Rydberg blockade on a line of 20, at detuning Δ = 3

20 atoms are numbered along a line, and atoms up to three places apart are blockaded. No such pair may be doubly excited. In units of half the Rabi frequency, H = −Σ σˣᵢ − Δk on the allowed configurations, where k counts excited atoms and Δ = 3. Bound the lowest energy E₀.

Bounds, including those on Hψ/ψ, ⟨k⟩ and the cliques' levels, are rounded outwards (lower ones down, upper ones up). Widths come from the printed bounds.

Keeping the blockade only inside the cliques {1,2,3,4}, {5,6,7,8}, {9,10,11,12}, {13,14,15,16}, {17,18,19,20} enlarges the space, which can only lower the energy. Each clique is then a superatom whose drive grows as √size, with lowest level −(3 + √(9 + 4×4))/2 = −4, so E₀ ≥ −5×4 = −20.

Off-diagonal elements are ≤ 0, so E₀ ≥ min Hψ/ψ for any ψ > 0 (Barta). The N(k) configurations with k excitations leave at most F(k) atoms free to be excited. Take ψ = 1ᵏ. Then Hψ/ψ (last column) is lowest for an excited set that leaves the most free:
k | N | such a set | its free atoms | F | −k − 3k − F ≥
0 | 1 | {} | {1…20} | 20 | −20
1 | 20 | {1} | {5…20} | 16 | −20
2 | 136 | {1,5} | {9…20} | 12 | −20
3 | 364 | {1,5,9} | {13…20} | 8 | −20
4 | 330 | {1,5,9,13} | {17,18,19,20} | 4 | −20
5 | 56 | {1,5,9,13,17} | {} | 0 | −20
So this ψ gives E₀ ≥ −20.00. From above, ψ = 1.8ᵏ weights the rows by N×3.24ᵏ ≈ 1, 64.8, 1428, 12,380, 36,366, 19,995. The unrounded weights give ⟨k⟩ ≥ 4.0649, so E₀ ≤ −(3 + 2/1.8)⟨k⟩ ≤ −16.71.

Now let ψ be any function of k. Barta gives E₀ ≥ −20 if every ratio r(k) = ψ(k+1)/ψ(k) has F(k)r(k) ≤ 20 − 3k − k/r(k−1). Rounding each down:
  r(0) = 20/20 → 1
  r(1) = (20 − 3 − 1/1)/16 → 1
  r(2) = (20 − 6 − 2/1)/12 → 1
  r(3) = (20 − 9 − 3/1)/8 → 1
  r(4) = (20 − 12 − 4/1)/4 → 1
and finally 20 − 15 − 5/1 ≈ 0 ≥ 0. This is a tridiagonal eigenproblem with squared off-diagonals (k+1)F(k) = 20, 32, 36, 32, 20. Rayleigh's upper bound replaces F(k) by its mean (k+1)N(k+1)/N(k), giving 20, 2²×136/20 ≈ 27.2, 3²×364/136 ≈ 24.1, 4²×330/364 ≈ 14.5, 5²×56/330 ≈ 4.24.

Barta's and Rayleigh's bounds, each optimized separately, with parameters counted after symmetry and widths relative to the 2.9713 that driving provably gains below −15:
  ψ(k), from the two tridiagonal eigenvalues (5 parameters): [−20.0000, −16.9517], 103%
  a factor per excited atom (10 parameters): [−20.0000, −17.7804], 75%
  × a function of k (14 parameters): [−19.6840, −17.7914], 64%
  × a factor per free atom (23 parameters, 0.1 s): [−18.4744, −17.9358], 18%
  × pair factors at distance 2 in the blockade graph (37 parameters, 0.2 s): [−18.2156, −17.9462], 9.1%
  eigenvector (all 907 configurations): [−17.9714, −17.9713]

Eigenvectors also give E₀ ≥ −16.9275 at Δ = 2.75 and −19.0391 at 3.25. By concavity in Δ, the ground state's ⟨k⟩ lies between 4(17.9713 − 16.9275) = 4.1752 and 4(19.0391 − 17.9713) = 4.2712. So a measurement finds one of the 56 maximum independent sets with probability ≥ ⟨k⟩ − 4 ≥ 0.1752 (numerically 0.44).